The equation of state of the Hubbard model on the square lattice

Spin-½ electrons move on an infinite two-dimensional lattice. The bond vectors, in the lattice basis, are (1,0), (0,1). Each site has four bonds.

  H = −Σ_bonds t T_ij + Σ_sites U d_i,

with T_ij = Σ_σ (c†_iσ c_jσ + h.c.), n_i = n_i↑ + n_i↓ and d_i = n_i↑ n_i↓. Here t = 1 and U = 16. Let e(n) be the ground-state energy per site at n electrons per site. What do bounds on it prove about the chemical potential, the charge gap at n = 1 and phase separation?

Bounds are rounded outwards (lower ones down, upper ones up), and the lines' intercepts down; a tiny safety margin can shift even round values. Percentages come from the printed numbers.

Lower bounds come from Anderson's argument. In a symmetry-averaged state equivalent terms have equal means, so one cell of H − μ Σ n_i has the same mean as any cluster operator h with the same total coefficient for each type of term. That mean is at least the lowest level of h over all particle numbers. The coefficients are optimized on the sites 00 01 02 11, and then on 01 02 10 11 12 13 21 22, there with T_ij and S_i·S_j allowed on further pairs (S_i the spin at i), in 5 s a point. Sites are named by position, so 10 is the site at (1,0). Upper bounds are from mean-field states or strips in matrix-product states of bond dimension up to 64. The gap between the two is given relative to the energy that the upper bound gains over uncorrelated sites, filled at random so as to minimize just the on-site terms.

At n = 1, with sites numbered from 1 as listed, the coefficients on four sites, at μ = 6.82, round to
  h = −2(T_12 + T_23 + T_24)/3 + 2.34(d_1 + d_3 + d_4)/3 + 13.66 d_2 − 0.29(n_1 + n_3 + n_4)/3 − 6.53 n_2.
With 0, 1, 2, … electrons the lowest levels are about 0.00, −6.73, −7.325, −7.359, −7.372, −6.77, −6.15, −4.97, 2.36. The proved minimum gives e ≥ −7.3723 + 6.82 ≥ −0.553.

The table's other lower bounds, including all those on 8 sites, come from separate certificates that are not shown. Unless stated otherwise, what follows uses the better lower bound in each row. Each certificate holds at every density, as a line of slope μ below e(n).
n | lower bound, 4 sites | lower bound, 8 sites | upper bound | uncorrelated sites | gap | the better bound's line
1/4 | −1.001 | −0.911 | −0.679 | 0 | 34% | −0.244 − 2.668n
1/3 | −1.205 | −1.035 | −0.803 | 0 | 29% | −0.624 − 1.233n
1/2 | −1.573 | −1.166 | −0.903 | 0 | 29% | −0.988 − 0.357n
2/3 | −1.458 | −1.132 | −0.806 | 0 | 40% | −1.801 + 1.003n
3/4 | −1.347 | −1.025 | −0.720 | 0 | 42% | −2.27 + 1.66n
1 | −0.553 | −0.350 | −0.248 | 0 | 41% | −8.47 + 8.12n
5/4 | 2.653 | 2.975 | 3.280 | 4.000 | 42% | −14.907 + 14.305n
Exactly, e(0) = 0 and e(2) = 16.

Since e is convex, its slopes on either side of n lie between those of any chords to a lower and a higher density. The best chords give:
  n = 1/4: μ ≥ (−0.911 − 0)/0.25 ≥ −3.65 and μ ≤ (−0.903 + 0.911)/0.25 ≤ 0.04
  n = 1/3: μ ≥ (−1.035 − 0)/(1/3) ≥ −3.11 and μ ≤ (−0.806 + 1.035)/(1/3) ≤ 0.69
  n = 1/2: μ ≥ (−1.166 + 0.679)/0.25 ≥ −1.95 and μ ≤ (−0.720 + 1.166)/0.25 ≤ 1.79
  n = 2/3: μ ≥ (−1.132 + 0.803)/(1/3) ≥ −0.99 and μ ≤ (−0.248 + 1.132)/(1/3) ≤ 2.66
  n = 3/4: μ ≥ (−1.025 + 0.903)/0.25 ≥ −0.49 and μ ≤ (−0.248 + 1.025)/0.25 ≤ 3.11
  n = 1: μ ≥ (−0.350 + 0.720)/0.25 ≥ 1.48 and μ ≤ (3.280 + 0.350)/0.25 ≤ 14.52
  n = 5/4: μ ≥ (2.975 + 0.248)/0.25 ≥ 12.89 and μ ≤ (16 − 2.975)/0.75 ≤ 17.37
The charge gap at n = 1, the jump of the slope, is at most 14.52 − 1.48 = 13.04. Chords cannot show that it is positive.

If two densities coexist, e is linear between them. That rules out these pairs, and any that enclose them:
  0 and 1/2: mixed with weights 1/2 and 1/2, they have energy at least −0.583, but e(1/4) ≤ −0.679;
  1/3 and 1: mixed with weights 1/2 and 1/2, they have energy at least −0.693, but e(2/3) ≤ −0.806;
  3/4 and 5/4: mixed with weights 1/2 and 1/2, they have energy at least 0.975, but e(1) ≤ −0.248;
  1 and 2: mixed with weights 3/4 and 1/4, they have energy at least 3.737, but e(5/4) ≤ 3.280.

At a given μ the density minimizes e − μn. A line a + sn and a trial value Φ of e − μn then require a + (s − μ)n ≤ Φ.
  At μ = 0.5 the state with n = 1/2 reaches −1.153, so n ≥ (−1.153 + 0.624)/(−1.233 − 0.5) ≥ 0.30 and n ≤ (−1.153 + 8.470)/(8.12 − 0.5) ≤ 0.97.
  At μ = 4 the state with n = 1 reaches −4.248, so n ≥ (−4.248 + 2.270)/(1.66 − 4) ≥ 0.84 and n ≤ (−4.248 + 8.470)/(8.12 − 4) ≤ 1.03.
  At μ = 7.5 the state with n = 1 reaches −7.748, so n ≥ (−7.748 + 2.270)/(1.66 − 7.5) ≥ 0.93 and n ≤ (−7.748 + 14.907)/(14.305 − 7.5) ≤ 1.06.
  At μ = 11 the state with n = 1 reaches −11.248, so n ≥ (−11.248 + 8.470)/(8.12 − 11) ≥ 0.96 and n ≤ (−11.248 + 14.907)/(14.305 − 11) ≤ 1.11.